Lowest energy at 2/3 flux quantum per cell in a rectangular lattice with plane group pm

A spinless charge in the infinite plane has H = (−i∇ − A)² + V, with

V = 0.1 C₁ − 0.1 C₂ − 0.1 C₃
C₁ = cos y
C₂ = cos x
C₃ = cos x sin y

The coordinates are the phases bᵢ·r of the cell's reciprocal basis, so ∇² = ∂x² + 0.5∂y², with energies in units of ħ²b₁²/2m. Reciprocal vectors G = (h, j) have integer entries, and |G|² = h² + 0.5j². Lengths are in units of 1/b₁. The field B = curl A is uniform, and B times the cell's area is 2π × 2/3. Bound the bottom E₀ of the spectrum.

Bounds are rounded outwards (lower ones down, upper ones up) unless marked ≈, and the factors exp(−X/2) and √(1 − exp(−X)) below are rounded up. Percentages come from the printed numbers.

The cell's area is 4π²/√0.5, so B ≈ 0.07502636, and without V the Landau levels are (2n + 1)B. Term by term V ≥ −(0.1×1 + 0.1×1 + 0.1×1) = −0.3, and subdividing the cell proves V ≥ v = −0.242. Hence E₀ ≥ B + v ≥ −0.1670. By the diamagnetic inequality, E₀ is also at least its value with no field, which plane waves put above −0.0165. To mix the two, let K = (−i∇ − A)² ≥ B and write H = 0.6K + (0.4K + V). The bracket is at least the bottom of −0.4∇² + V, which plane waves put above −0.0394. So E₀ ≥ 0.6B − 0.0394 ≥ 0.0056, better than either.

Let P project on the lowest Landau level. It turns a wave exp(iG·r) into exp(−X/2) times a unitary, with X = |G|²/2B. These are the waves of V and V²:

wave | G² | sum of coefficients' sizes ≤ | X | exp(−X/2) ≤
C₁ | 0.5 | 1 | 3.3322 | 0.189
C₂ | 1 | 1 | 6.66 | 0.036
C₃ | 1.5 | 1 | 10.0 | 0.007
C₄ = sin y | 0.5 | 1 | 3.3322 | 0.189
C₅ = cos x cos y | 1.5 | 1 | 10.0 | 0.007
C₆ = cos 2y | 2 | 1 | 13.3 | 0.002
C₇ = cos x sin 2y | 3 | 1 | 20.0 | 0.001
C₈ = cos 2x | 4 | 1 | 26.7 | 0.001
C₉ = cos 2x sin y | 4.5 | 1 | 30.0 | 0.001
C₁₀ = cos 2x cos 2y | 6 | 1 | 40.0 | 0.001

So ‖PVP‖ ≤ 0.1×0.189 + 0.1×0.036 + 0.1×0.007 = 0.0232. Each wave leaks out of the level with amplitude √(1 − exp(−X)), so the squared coupling to higher levels is at most (0.1×0.982 + 0.1×1 + 0.1×1)² ≤ 0.0890. It's also at most ‖PV²P‖, and
V² = 0.0125 + 0.01 C₄ − 0.02 C₅ + 0.0025 C₆ − 0.01 C₇ + 0.0075 C₈ + 0.01 C₉ − 0.0025 C₁₀
makes that at most 0.0125 + 0.01×0.189 + 0.02×0.007 + 0.0025×0.002 + 0.01×0.001 + 0.0075×0.001 + 0.01×0.001 + 0.0025×0.001 ≤ 0.0146. The two blocks of H are at least B − 0.0232 ≥ 0.05182 and 3B + v ≥ −0.01693. The 2×2 matrix with that diagonal and squared coupling 0.0146 gives E₀ ≥ −0.1082, which is no improvement. From above, the level's Gaussian state damps each wave by exp(−X). Centred at (0, 1)π, where C₁ ≈ −1.00, C₂ ≈ 1.00 and C₃ ≈ 0, it gives E₀ ≤ 0.0714.

The unitaries for (1, 0) and (0, 1) commute up to exp(±2πi × 3/2), so they reduce to 2×2 clock and shift matrices, times phases exp(iθ₁) and exp(iθ₂). Now let P keep N levels. At each θ, Ritz's method gives an upper bound. Any E < (2N + 1)B + v is a lower one if no eigenvalue falls below it on subtracting [PV²P − (PVP)²]/[(2N + 1)B + v − E] (Schur). The best state's energy is stationary in θ, so a grid of half-spacing δ misses it by at most ½Σ|V(G)|(|h| + |j|)²δ² ≈ 0.300δ², an allowance that the lower bounds include.

N | (2N + 1)B + v | E₀ ≥ | E₀ ≤ | width/(B − E₀) | allowance for θ | time
1 | −0.02 | −0.1035 | 0.0558 | 442% | 0.0023 | 0.3 s
2 | 0.13 | −0.0263 | 0.0555 | 227% | 0.0023 | 0.2 s
4 | 0.43 | 0.0242 | 0.0490 | 69% | 0.00025 | 0.9 s
8 | 1.03 | 0.0374 | 0.0416 | 12% | 2.8×10⁻⁵ | 3.2 s
32 | 4.63 | 0.0389885 | 0.0389933 | 0.013% | 3.1×10⁻⁶ | 15 s

So 0.0389885 ≤ E₀ ≤ 0.0389933, and the lattice lowers the energy by between 0.0360330 and 0.0360379. At other fields:

flux quanta | B | E₀ | B − E₀
0 | 0 | [−0.0165, −0.0164] | [0.0164, 0.0165]
2/3 | 0.07502636 | [0.0389885, 0.0389933] | [0.0360330, 0.0360379]
1 | 0.11254 | [0.0588, 0.0590] | [0.0535, 0.0538]
2 | 0.22508 | [0.1505, 0.1506] | [0.0744, 0.0746]